Effective mass along ∇x from the ground state's density, in a hexagonal lattice with space group P6₃

In the infinite continuum, H = −∇² + (∇²√ρ)/√ρ has ground state √ρ, where

ρ = 1 + 0.3 C₁ + 0.15 C₂ − 0.15 C₃
C₁ = [sin x − sin y − sin(x − y)] sin z
C₂ = [sin x − sin y − sin(x − y)] cos z
C₃ = [sin(2x − y) − sin(x − 2y) − sin(x + y)] sin z

The coordinates are the phases of the reciprocal basis vectors, in which ∇² = ∂x² + ∂x∂y + ∂y² + 0.5∂z². For small k along ∇x the lowest band is φ|k|². Bound φ = m/m*, which is also a mean-field condensate's superfluid fraction at this density.

Bounds and percentage ranges are rounded outwards (lower limits down, upper ones up). Percentages come from the printed numbers.

For periodic u, the state √ρ exp(iκ(x + u)) has energy κ²J, where J = ⟨ρ|∇(x + u)|²⟩ is a mean over the cell. The best u is exact to order κ², so φ = min J. Subdividing the cell proves 0.12 ≤ ρ ≤ 1.88, so φ ≥ 0.12. By Cauchy–Schwarz, any conserved current also gives a lower bound. A uniform one gives φ ≥ 1/⟨1/ρ⟩ ≥ 0.85. At fixed x, ρ averages to 1, so no u(x) improves on φ ≤ 1.

Any u has a residual r = ∇·ρ∇(x + u), and correcting it would lower J by exactly ⟨r (−∇·ρ∇)⁻¹ r⟩. Replacing ρ there by its extremes puts the minimum between J − R/0.12 and J − R/1.88, where R = ⟨r (−∇²)⁻¹ r⟩. These 35 waves are needed, with −∇²f = tf:

wave | t | mean square
f₁ = cos x cos z | 1.5 | 1/4
f₂ = cos x sin z | 1.5 | 1/4
f₃ = cos(x − y) cos z | 1.5 | 1/4
f₄ = cos(x − y) sin z | 1.5 | 1/4
f₅ = cos y cos z | 1.5 | 1/4
f₆ = cos y sin z | 1.5 | 1/4
f₇ = cos(2x − y) sin z | 3.5 | 1/4
f₈ = cos(x + y) sin z | 3.5 | 1/4
f₉ = sin(x − y) | 1 | 1/2
f₁₀ = sin y | 1 | 1/2
f₁₁ = sin(2x − y) | 3 | 1/2
f₁₂ = sin(x + y) | 3 | 1/2
f₁₃ = sin(x − y) sin 2z | 3 | 1/4
f₁₄ = sin(x − y) cos 2z | 3 | 1/4
f₁₅ = sin y sin 2z | 3 | 1/4
f₁₆ = sin y cos 2z | 3 | 1/4
f₁₇ = sin 2x | 4 | 1/2
f₁₈ = sin(2x − 2y) | 4 | 1/2
f₁₉ = sin 2y | 4 | 1/2
f₂₀ = sin(2x − y) sin 2z | 5 | 1/4
f₂₁ = sin(2x − y) cos 2z | 5 | 1/4
f₂₂ = sin(x + y) sin 2z | 5 | 1/4
f₂₃ = sin(x + y) cos 2z | 5 | 1/4
f₂₄ = sin 2x sin 2z | 6 | 1/4
f₂₅ = sin 2x cos 2z | 6 | 1/4
f₂₆ = sin(2x − 2y) sin 2z | 6 | 1/4
f₂₇ = sin(2x − 2y) cos 2z | 6 | 1/4
f₂₈ = sin 2y sin 2z | 6 | 1/4
f₂₉ = sin 2y cos 2z | 6 | 1/4
f₃₀ = sin(3x − y) | 7 | 1/2
f₃₁ = sin(2x + y) | 7 | 1/2
f₃₂ = sin(3x − y) sin 2z | 9 | 1/4
f₃₃ = sin(3x − y) cos 2z | 9 | 1/4
f₃₄ = sin(2x + y) sin 2z | 9 | 1/4
f₃₅ = sin(2x + y) cos 2z | 9 | 1/4

∇x·∇C₁ = f₂ − 0.5 f₄ − 0.5 f₆, ∇x·∇C₂ = f₁ − 0.5 f₃ − 0.5 f₅ and ∇x·∇C₃ = 1.5 f₇ − 1.5 f₈. So u = 0 has r = 0.15 f₁ + 0.3 f₂ − 0.075 f₃ − 0.15 f₄ − 0.075 f₅ − 0.15 f₆ − 0.225 f₇ + 0.225 f₈ and R = 0.15²×(1/4)/1.5 + 0.3²×(1/4)/1.5 + 0.075²×(1/4)/1.5 + 0.15²×(1/4)/1.5 + 0.075²×(1/4)/1.5 + 0.15²×(1/4)/1.5 + 0.225²×(1/4)/3.5 + 0.225²×(1/4)/3.5 ≈ 0.03536, giving 0.705 ≤ φ ≤ 0.982, which gains nothing from below. Next vary u in f₁ and f₂.

−∇·(C₁∇f₁) = (3/8) f₁₃ + (3/8) f₁₅ − (5/8) f₂₀ − (5/8) f₂₂ + (3/4) f₂₄
−∇·(C₂∇f₁) = (1/8) f₉ + (1/8) f₁₀ − (3/8) f₁₁ − (3/8) f₁₂ + (3/8) f₁₄ + (3/8) f₁₆ + (1/2) f₁₇ − (5/8) f₂₁ − (5/8) f₂₃ + (3/4) f₂₅
−∇·(C₃∇f₁) = (1/8) f₁₃ − (1/8) f₁₅ − (1/2) f₂₆ + (1/2) f₂₈ + (7/8) f₃₂ − (7/8) f₃₄
−∇·(C₁∇f₂) = (1/8) f₉ + (1/8) f₁₀ − (3/8) f₁₁ − (3/8) f₁₂ − (3/8) f₁₄ − (3/8) f₁₆ + (1/2) f₁₇ + (5/8) f₂₁ + (5/8) f₂₃ − (3/4) f₂₅
−∇·(C₂∇f₂) = (3/8) f₁₃ + (3/8) f₁₅ − (5/8) f₂₀ − (5/8) f₂₂ + (3/4) f₂₄
−∇·(C₃∇f₂) = −(1/8) f₉ + (1/8) f₁₀ − (1/8) f₁₄ + (1/8) f₁₆ − (1/4) f₁₈ + (1/4) f₁₉ + (1/2) f₂₇ − (1/2) f₂₉ + (5/8) f₃₀ − (5/8) f₃₁ − (7/8) f₃₃ + (7/8) f₃₅

With coefficients c₁ and c₂, J = 1 − 0.075 c₁ − 0.15 c₂ + 0.375 c₁² + 0.375 c₂². Near its minimum, u = 0.1 f₁ + 0.2 f₂ has J ≈ 0.981 and
r = −0.075 f₃ − 0.15 f₄ − 0.075 f₅ − 0.15 f₆ − 0.225 f₇ + 0.225 f₈ − 0.013125 f₉ − 0.005625 f₁₀ + 0.028125 f₁₁ + 0.028125 f₁₂ − 0.020625 f₁₃ + 0.013125 f₁₄ − 0.024375 f₁₅ + 0.020625 f₁₆ − 0.0375 f₁₇ − 0.0075 f₁₈ + 0.0075 f₁₉ + 0.0375 f₂₀ − 0.028125 f₂₁ + 0.0375 f₂₂ − 0.028125 f₂₃ − 0.045 f₂₄ + 0.03375 f₂₅ − 0.0075 f₂₆ + 0.015 f₂₇ + 0.0075 f₂₈ − 0.015 f₂₉ + 0.01875 f₃₀ − 0.01875 f₃₁ + 0.013125 f₃₂ − 0.02625 f₃₃ − 0.013125 f₃₄ + 0.02625 f₃₅.
Then R ≈ 0.0178 (its largest parts being 21% from f₄, 21% from f₆ and 20% from f₇), so 0.83 ≤ φ ≤ 0.98. The best u has the symmetry of ∇x·∇ρ, and all such waves up to a cutoff give:

symmetrized waves in u | J ≤ | φ ≥ | φ ≤ | width/(1 − φ) | time
26 with t ≤ 3.5 | 0.964 | 0.948 | 0.963 | 39% | 1 ms
61 with t ≤ 7 | 0.9623 | 0.9566 | 0.9620 | 14% | 1 ms
136 with t ≤ 11.5 | 0.9616 | 0.9602 | 0.9615 | 3.4% | 2 ms
300 with t ≤ 19.5 | 0.96141 | 0.96116 | 0.96139 | 0.60% | 13 ms

So 1.04016 ≤ m*/m ≤ 1.04041. The table's percentages take 1 − φ as 0.03861. Second order in ρ − 1 gives 1 − 0.03536, which is provably too high, by 8.4% to 9.0% of 1 − φ. Along ∇z, φ lies in [0.9670, 0.9671], so that direction is lighter.

Changing the modulation gives:

ρ | second order | certified φ
1 + 0.15 C₁ + 0.075 C₂ − 0.075 C₃ | 0.9912 | [0.9909, 0.9910]
1 + 0.15 C₂ − 0.15 C₃ | 0.9871 | [0.9869, 0.9870]
1 + 0.3 C₁ − 0.15 C₃ | 0.9703 | [0.9679, 0.9681]
1 + 0.3 C₁ + 0.15 C₂ | 0.9719 | [0.9696, 0.9697]